Bound states of a waveguide link with two leads

· ↑ · · · ·
· A B · · ·
· · C · D E
· · F · G H
· I J K L ·
← M · N O ·

The lettered columns are 4, 5, 5, 3 and 3 wide, and the rows, from the top, 4, 4, 5, 3 and 5 high. Each arrow continues its row or column to infinity. With hard walls, bound the eigenvalues λₙ of −∇² below the continuum.

Bounds are rounded outwards (lower ones down, upper ones up). Gaps and binding energies come from the printed numbers.

The leads are 4 and 5 wide, so the continuum's edge is π²/25 = 0.3947842. Hersch's method gives each shared border its own number p, and adds p∫ψ² over that border to the energy on one side and −p∫ψ² on the other, which changes nothing in total. Each piece then separates into intervals with these Robin coefficients at their ends (∞ at walls), and λ₁ is at least the lowest piece's level. The table gives each interval's two coefficients and its ground state, with rounded constants and coordinates measured within the piece, and adds up the exact levels, each rounded down.

piece | x ends: ground state | y ends: ground state | level ≥
A | (∞, −0.33): sinh(0.253x) | (∞, 0.58): sin(0.587y) | −0.064 + 0.345 = 0.281
B | (0.33, ∞): sin(0.442(5−x)) | (−0.12, ∞): sin(0.297(4−y)) | 0.195 + 0.087 = 0.282
C | (∞, ∞): sin(πx/5) | (−0.31, 0.12): cosh(0.331(4−y) + 0.38) | 0.394 − 0.110 = 0.284
D | (∞, −0.15): sin(0.405x) | (−0.07, ∞): sin(0.342(4−y)) | 0.164 + 0.117 = 0.281
E | (0.15, ∞): sin(0.605(3−x)) | (−0.35, ∞): sinh(0.285(4−y)) | 0.365 − 0.082 = 0.283
F | (∞, ∞): sin(πx/5) | (−0.33, 0.31): cosh(0.331(5−y) + 1.7) | 0.394 − 0.110 = 0.284
G | (∞, 0.24): sin(0.643x) | (−0.35, 0.07): cosh(0.363(5−y) + 0.20) | 0.413 − 0.132 = 0.281
H | (−0.24, ∞): sin(0.297(3−x)) | (∞, 0.35): sin(0.447y) | 0.088 + 0.199 = 0.287
I | (∞, −0.38): sinh(0.329x) | (0.2, ∞): sin(0.627(3−y)) | −0.109 + 0.392 = 0.283
J | (0.38, −0.41): cosh(0.411x + 1.6) | (∞, 0.33): sin(0.675y) | −0.169 + 0.455 = 0.286
K | (0.41, 0.03): sin(0.235x + 0.52) | (−0.07, ∞): sin(0.475(3−y)) | 0.055 + 0.225 = 0.280
L | (−0.03, ∞): sin(0.504(3−x)) | (−0.12, 0.35): sin(0.168(3−y) + 0.45) | 0.253 + 0.028 = 0.281
M | (0.33, ∞): sin(0.532(4−x)) | (∞, −0.2): y | 0.282
N | (∞, 0.18): sin(0.399x) | (∞, 0.07): sin(0.353y) | 0.159 + 0.124 = 0.283
O | (−0.18, ∞): sin(0.374(3−x)) | (∞, 0.12): sin(0.376y) | 0.139 + 0.141 = 0.280

The lead at M, with p = −0.33, has π²/25 − 0.33² ≥ 0.285 and the lead at A, with p = −0.58, has π²/16 − 0.58² ≥ 0.280. So λ₁ ≥ 0.280.

Cutting off a lead 1.5 widths down with a Robin wall of coefficient κ leaves a tail that costs at least its threshold minus κ². So λₙ is at least the smaller of that and the cut region's n-th level, which finite elements bound by Lehmann–Goerisch. The same functions, with tails that decay at the rate κ, give upper bounds. Binding is the edge minus the upper bound.

n | widest lead's κ | lower | upper | binding/edge | gap/binding
1 | 0.3113 | 0.297803 | 0.297806 | 24.6% | 0.0031%
2 | 0.07992 | 0.388391 | 0.388394 | 1.62% | 0.047%

Neumann cuts at the arrows' tails (Robin ones in narrower leads) leave level 3 at or above 0.4069, so exactly two levels lie below the edge. The maps give the trial probabilities in percent (uncertified), with the sign of ψ, or ± where both signs matter.

n = 1, with under 1% in the leads:
<1 <1  ·  ·  ·
 · <1  · <1 <1
 · <1  ·  1 <1
<1 <1 21  8  ·
<1  · 52 18  ·

n = 2, with under 1% in the leads:
 <1  <1   ·   ·   ·
  ·  <1   · +18 +18
  ·  <1   · +33 +31
 <1  <1  <1  <1   ·
 <1   ·  <1  <1   ·